Counting the levels of a Navarro–Frenk–White halo

In the continuum in three dimensions, H = −½∇² + V(r) (ħ = 1, unit mass), with V(r) = −10 ln(1 + r)/r. For E = −2.4, −3 and −4, limit the number N(ℓ) of levels below E with angular momentum ℓ, and the total Σ(2ℓ + 1)N(ℓ).

Limits and their constants are rounded outwards to the digits shown (lower ones down, upper ones up), before being turned into whole counts. The tables' limits and the percentages come from the printed numbers.

In t = ln r, N(ℓ) counts the levels of −d²/dt² − q below −λ², where λ = ℓ + ½ and q = r²(E − V)/0.5. At E = −2.4, q = 20r ln(1 + r) − 4.8r², which peaks at r ≈ 5.8 and vanishes at 9.99. As q ≤ 60.9 ≤ 8.5², only ℓ ≤ 7 can count (Hardy). Each nodal interval needs its own share of ∫q₊^p dt, where q₊ = max(q, 0) (Bargmann for p = 1, otherwise Glaser–Martin–Grosse–Thirring):
∫q₊ dt ≈ 87.537, times 1/2, gives N ≤ 43.77/λ
∫q₊² dt ≈ 3675.0, times 3/16, gives N ≤ 689.1/λ³
∫q₊⁴ dt ≈ 9512800, times 945/8192, gives N ≤ 1098000/λ⁷
∫√q₊ dt ≈ 16.662, times 2/π, gives N ≤ 10.61, as V is monotonic (Calogero–Cohn)
Solvable wells in t, with y ∝ r^b, give both limits. Morse's c + A(2y − y²) has ⌈(√A − √(λ² − c))/|b| − ½⌉ levels. Pöschl and Teller's c + Ay/(1 + y)² has ⌈(√(A + b²/4) − 2√(λ² − c))/b − ½⌉ levels. A negative count means none. Interval arithmetic proves:
(a) Aimed at ℓ = 5, y = (r/5.8)^(5/4) allows q ≥ −6.39 + 67(2y − y²), so N ≥ ⌈6.048 − 4√(λ² + 6.39)/5⌉.
(b) Aimed at ℓ = 0, y = (r/5.8)^(3/2) allows q ≥ −0.27 + 60(2y − y²), so N ≥ ⌈4.663 − 2√(λ² + 0.27)/3⌉.
(c) Aimed at ℓ = 5, y = (r/5.3)³ allows q ≤ 16.49 + 188y/(1 + y)², so N ≤ ⌈4.098 − 2√(λ² − 16.49)/3⌉ for λ² > 16.49.
(d) Aimed at ℓ = 0, y = r/5.8 allows q ≤ 62(2y − y²), so N ≤ ⌈7.375 − λ⌉.
The table has the three integral limits that depend on λ, which are to be rounded down, and the lettered ones, which are to be rounded up. Then come the range that all the limits prove, Calogero and Cohn's included, and the true N from a validated node count.
ℓ | p=1 | p=2 | p=4 | (a) | (b) | (c) | (d) | proved | N
0 | 87.6 | 5520 | 141000000 | 3.98 | 4.18 | none | 6.88 | 5–7 | 5
1 | 29.2 | 205 | 64300 | 3.69 | 3.60 | none | 5.88 | 4–6 | 4
2 | 17.6 | 44.2 | 1800 | 3.20 | 2.96 | none | 4.88 | 4–5 | 4
3 | 12.6 | 16.1 | 171 | 2.59 | 2.30 | none | 3.88 | 3–4 | 3
4 | 9.73 | 7.57 | 29.4 | 1.91 | 1.64 | 2.81 | 2.88 | 2–3 | 2
5 | 7.96 | 4.15 | 7.22 | 1.20 | 0.98 | 1.63 | 1.88 | 2 | 2
6 | 6.74 | 2.51 | 2.24 | 0.46 | 0.31 | 0.72 | 0.88 | 1 | 1
7 | 5.84 | 1.64 | 0.83 | −0.29 | −0.35 | −0.10 | −0.12 | 0 | 0
The total, 111, is bracketed by 5 + 12 + 20 + 21 + 18 + 22 + 13 = 111 and 7 + 18 + 25 + 28 + 27 + 22 + 13 = 140. For ℓ ≤ 7, Bargmann alone allows 654, and all the integrals 293. Numerically, as λ rises from ½, N drops at λ ≈ 1.43, 2.99, 4.44, 5.82 and 7.15. These have Σλ ≈ 21.83 and Σλ³ ≈ 679.8, which are 50% and 99% of their Lieb–Thirring limits, 43.77 and 689.1.

At E = −3, q = 20r ln(1 + r) − 6r², which peaks at r ≈ 4.0 and vanishes at 6.88. As q ≤ 32.76 ≤ 6.5², only ℓ ≤ 5 can count. The integrals are about 45.735, 1032.1, 773000 and 11.898, so N ≤ 22.87/λ, 193.6/λ³, 89180/λ⁷ and 7.58.
(a) Aimed at ℓ = 4, y = (r/4)^(5/4) allows q ≥ −5.37 + 38(2y − y²), so N ≥ ⌈4.431 − 4√(λ² + 5.37)/5⌉.
(b) Aimed at ℓ = 0, y = (r/4.2)^(3/2) allows q ≥ −0.19 + 32(2y − y²), so N ≥ ⌈3.271 − 2√(λ² + 0.19)/3⌉.
(c) Aimed at ℓ = 4, y = (r/3.7)⁴ allows q ≤ 13.6 + 88y/(1 + y)², so N ≤ ⌈1.898 − √(λ² − 13.6)/2⌉ for λ² > 13.6.
(d) Aimed at ℓ = 0, y = r/4 allows q ≤ 33(2y − y²), so N ≤ ⌈5.245 − λ⌉.
ℓ | p=1 | p=2 | p=4 | (a) | (b) | (c) | (d) | proved | N
0 | 45.8 | 1550 | 11500000 | 2.53 | 2.82 | none | 4.75 | 3–5 | 4
1 | 15.3 | 57.4 | 5220 | 2.22 | 2.22 | none | 3.75 | 3–4 | 3
2 | 9.15 | 12.4 | 147 | 1.70 | 1.57 | none | 2.75 | 2–3 | 2
3 | 6.54 | 4.52 | 13.9 | 1.07 | 0.91 | none | 1.75 | 2 | 2
4 | 5.09 | 2.13 | 2.39 | 0.38 | 0.25 | 0.61 | 0.75 | 1 | 1
5 | 4.16 | 1.17 | 0.59 | −0.35 | −0.41 | −0.14 | −0.25 | 0 | 0
The total, 46, is bracketed by 3 + 9 + 10 + 14 + 9 = 45 and 5 + 12 + 15 + 14 + 9 = 55.

At E = −4, q = 20r ln(1 + r) − 8r², which peaks at r ≈ 2.4 and vanishes at 4.05. As q ≤ 12.67 ≤ 4.5², only ℓ ≤ 3 can count. The integrals are about 16.9482, 147.55, 16504 and 7.1243, so N ≤ 8.475/λ, 27.67/λ³, 1904/λ⁷ and 4.54.
(a) Aimed at ℓ = 2, y = (r/2.4)^(5/4) allows q ≥ −2.57 + 15(2y − y²), so N ≥ ⌈2.598 − 4√(λ² + 2.57)/5⌉.
(b) Aimed at ℓ = 0, y = (r/2.4)^(3/2) allows q ≥ −0.36 + 13(2y − y²), so N ≥ ⌈1.903 − 2√(λ² + 0.36)/3⌉.
(c) Aimed at ℓ = 2, y = (r/2.2)³ allows q ≤ 2.44 + 44y/(1 + y)², so N ≤ ⌈1.767 − 2√(λ² − 2.44)/3⌉ for λ² > 2.44.
(d) Aimed at ℓ = 0, y = (r/1.8)^(5/2) allows q ≤ 0.14 + 68y/(1 + y)², so N ≤ ⌈2.837 − 4√(λ² − 0.14)/5⌉.
ℓ | p=1 | p=2 | p=4 | (a) | (b) | (c) | (d) | proved | N
0 | 16.95 | 222 | 244000 | 1.25 | 1.38 | none | 2.58 | 2–3 | 2
1 | 5.65 | 8.20 | 112 | 0.84 | 0.82 | none | 1.68 | 1–2 | 1
2 | 3.39 | 1.78 | 3.12 | 0.22 | 0.18 | 0.47 | 0.86 | 1 | 1
3 | 2.43 | 0.65 | 0.30 | −0.49 | −0.47 | −0.32 | 0.06 | 0 | 0
The total, 10, is bracketed by 2 + 3 + 5 = 10 and 3 + 6 + 5 = 14.